The Neumann gap of a polyomino of 16 squares

A B C · · ·
D E F · · ·
G H I J K L
M N O P · ·

With ∂ψ/∂n = 0 on the boundary of these 16 unit squares, the continuum −∇² has λ₁ = 0. Bound λ₂. Refine the bounds with high-order elements.

Bounds are rounded outwards (lower ones down, upper ones up). Widths come from the printed bounds.

Let m be the mean of ψ on a square. Over adjacent pairs, Σ(m − m′)² ≤ ∫|∇ψ|², and the variance within the squares is at most ∫|∇ψ|²/π². Adding the variances between and within them gives 1/λ₂ ≤ 1/a + 1/π², where a is the gap of the squares' graph Laplacian.

Dropping AD, CF, DG, FI, GM, IO and JP leaves a tree. Join every pair of squares by its path. By Cauchy–Schwarz, 16/a is at most the largest total length of the paths through one link.

link | smaller side | sizes | each side's summed distances to it | total length
EH | ABCDEF | 6, 10 | 7, 19 | 6×10 + 10×7 + 6×19 = 244
HI | IJKL | 4, 12 | 6, 22 | 4×12 + 12×6 + 4×22 = 208
HN | MNOP | 4, 12 | 4, 24 | 4×12 + 12×4 + 4×24 = 192
IJ | JKL | 3, 13 | 3, 34 | 3×13 + 13×3 + 3×34 = 180
BE | ABC | 3, 13 | 2, 31 | 3×13 + 13×2 + 3×31 = 158
JK | KL | 2, 14 | 1, 47 | 2×14 + 14×1 + 2×47 = 136
NO | OP | 2, 14 | 1, 37 | 2×14 + 14×1 + 2×37 = 116
KL | L | 1, 15 | 0, 61 | 15 + 61 = 76
OP | P | 1, 15 | 0, 51 | 15 + 51 = 66
AB | A | 1, 15 | 0, 45 | 15 + 45 = 60
BC | C | 1, 15 | 0, 45 | 15 + 45 = 60
MN | M | 1, 15 | 0, 39 | 15 + 39 = 54
DE | D | 1, 15 | 0, 35 | 15 + 35 = 50
EF | F | 1, 15 | 0, 35 | 15 + 35 = 50
GH | G | 1, 15 | 0, 31 | 15 + 31 = 46

So a ≥ 4/61 and λ₂ ≥ 0.0651. The full Laplacian has the diagonal (2, 3, 2, 3, 4, 3, 3, 4, 4, 3, 2, 1, 2, 3, 3, 2). With 0.225 taken off it, the pivots are 1.78, 2.21, 1.32, 2.02, 2.28, 1.05, 1.82, 1.51, −0.105, 12.3, 1.69, 0.184, 2.15, 3.31, 2.99, 0.020. Only I's is negative, so a > 0.225 and λ₂ ≥ 0.219. From above, try a bilinear ψ with these corner values:

−9 −9 −8 −7  ·  ·  ·
−9 −8 −6 −6  ·  ·  ·
−7 −6 −3  2 13 21 24
−6 −4 −1  5 11 21 24
−5 −4  0  5  7  ·  ·

Summed from A to P, ∫|∇ψ|² = (4 + 28 + 16 + 30 + 76 + 244 + 28 + 78 + 220 + 460 + 496 + 54 + 16 + 76 + 184 + 136)/6 = 1073/3, ∫ψ² = (2758 + 2176 + 1648 + 2040 + 1228 + 496 + 1204 + 480 + 130 + 2386 + 10048 + 18252 + 820 + 220 + 274 + 1828)/36 = 11497/9 and ∫ψ = 3/4. Without its mean, ψ gives λ₂ ≤ 0.280. On triangles of diameter h, Crouzeix–Raviart elements with Liu's correction, and conforming linear ones, give these lower and upper bounds:

h | edges | lower | upper | width/upper | time
1 | 106 | 0.237 | 0.280 | 15% | 9 ms
1/2 | 404 | 0.249 | 0.266 | 6.4% | 20 ms
1/4 | 1576 | 0.2545 | 0.2608 | 2.4% | 30 ms
1/8 | 6224 | 0.2563 | 0.2588 | 0.97% | 0.3 s (also bounding λ₃ to λ₆)

The finest mesh also proves λ₃ ≥ ρ = 0.646. For a normalized trial state u of energy Λ < ρ and a field σ with div σ = −Λu and σ·n = 0 on the walls, let η² = ∫|σ − ∇u|². Lehmann–Goerisch gives 1/λ₂ ≤ 1/Λ + ρη²/(Λ²(ρ − Λ)).

degree | triangles | η² | lower | upper Λ | width/upper | time
2 | 64 | 0.0045 | 0.2534 | 0.2608 | 2.8% | 20 ms
3 | 112, graded | 6.1×10⁻⁵ | 0.25750 | 0.25761 | 0.043% | 30 ms
4 | 160, graded | 1.7×10⁻⁶ | 0.2575620 | 0.2575649 | 0.0011% | 50 ms